Ground-state energy in 4 dimensions of jellium with the softened repulsion 1/√(r² + 0.25)

Identical classical particles lie in 4 dimensions at mean density 1, with the pair energy v(r) = 1/√(r² + 0.25). A uniform neutralizing background removes the k = 0 Fourier component. Bound e₀, the infimum of the energy per particle e over all periodic configurations, with any cell and any number of particles in it.

Bounds are rounded outwards (lower ones down, upper ones up). Gaps come from the printed bounds.

The potential is a mixture of Gaussians, v = ∫ exp(−τr²) dμ with dμ = τ^(−1/2) exp(−0.25τ) dτ/√π. Each is positive and has a positive transform, so it contributes at least the larger of 0 and [(π/τ)² − 1]/2, before the background is subtracted. So split v at τ = π into the narrow part s and the wide part w, with ŵ(k) = ∫₀^π (π/τ)² exp(−π²k²/τ) dμ. Poisson summation gives
e = b + ½ Σ n s(r) + ½ Σ m ŵ(k),
where n is the mean number of partners at distance r, m ≥ 0 is the Bragg intensity at |k| > 0 (1 for each reciprocal vector of a lattice), and transforms use exp(−2πik·x). Both sums are nonnegative, as in Onsager's argument, so e₀ ≥ b = [−ŝ(0) − w(0)]/2 ≈ (−0.172088 − 1.579817)/2, which rounds down to −0.875953.

Crystals, with both sums taken over all shells and their tails bounded:
crystal | first two r (n) | ½ Σ n s | first two k (m) | ½ Σ m ŵ | e, at most
D₄ | 1.189 (24), 1.682 (24) | 0.01145 | 1.189 (24), 1.682 (24) | 0.01848 | −0.84602
A₄* | 1.094 (10), 1.34 (20) | 0.01311 | 1.156 (20), 1.636 (30) | 0.02106 | −0.84178
A₄ | 1.156 (20), 1.636 (30) | 0.012760 | 1.094 (10), 1.34 (20) | 0.022144 | −0.84104
ℤ⁴ | 1 (8), 1.414 (24) | 0.01956 | 1 (8), 1.414 (24) | 0.03639 | −0.82000

The sums can't both be small. For any radial Schwartz function g, Σ n g(r) − Σ m ĝ(k) = ĝ(0) − g(0), so g ≤ s and ĝ ≥ −ŵ give Cohn and Kumar's bound e₀ ≥ b + [ĝ(0) − g(0)]/2. One shell, the same in r and k, satisfies this identity for every cubic in x = πr² times e⁻ˣ if x² − 6x + 6 = 0 and n = m = eˣ/(x − 1). The larger root is x = 4.732, so r = 1.2273 and n = 30.42. A cubic can thus gain at most (30.42/2)(0.0006747 + 0.001064), which rounds up to 0.0265. With x = πr² and y = πk², the transform takes x, x², x³ times e⁻ˣ to 2 − y, 6 − 6y + y², 24 − 36y + 12y² − y³ times e⁻ʸ. So
g = (−0.05944 + 0.004795x + 0.01888x² − 0.002924x³) e⁻ˣ has
ĝ = (−0.006746 − 0.012811y − 0.016208y² + 0.002924y³) e⁻ʸ.
Interval arithmetic proves both inequalities for this pair, which gains 0.026347: e₀ ≥ −0.8497.

Optimized polynomials, verified in the same way. Gaps are relative to the correlation energy, 0.8460, by which the upper bound undercuts the 0 of uncorrelated particles. The shells (uncertified) are the first with a weight over 0.001 in the relaxed optimum, the cheapest n, m ≥ 0 that obey Poisson's formula to that degree. No configuration need have them.
degree | r (n) | k (m) | lower bound | gap | seconds
3 | 1.227 (30.4) | 1.227 (30.4) | −0.84951 | 0.41% | 0.04
7 | 1.207 (26.9), 1.938 (101) | 1.207 (26.9), 1.938 (101) | −0.84754 | 0.18% | 0.06
11 | 1.204 (26.5), 1.904 (83.1) | 1.205 (26.5), 1.904 (83.1) | −0.84736 | 0.16% | 0.08
19 | 1.204 (26.4), 1.891 (76.1) | 1.204 (26.4), 1.891 (76.1) | −0.84730 | 0.15% | 0.1
31 | 1.204 (26.4), 1.89 (75.7) | 1.204 (26.4), 1.89 (75.7) | −0.84730 | 0.15% | 0.2
So −0.84730 ≤ e₀ ≤ −0.84602.

On the D₄ crystal, the slack n (s − g)/2 or m (ŵ + ĝ)/2 of the last g is shared as 4.1% at r = 1.189, 37.1% at r = 1.682, 6.5% at r = 2.06, 5.2% at k = 1.189, 39.6% at k = 1.682, 6.7% at k = 2.06 and 0.8% farther out.

With the g of degree 31, Σ n (s − g) is at most twice the gap of 0.00128 in any configuration at least as good as the best crystal here. For r ≤ 0.95, s − g ≥ 0.004, so a particle averages at most 0.64 partners there, where an ideal gas has 4.0.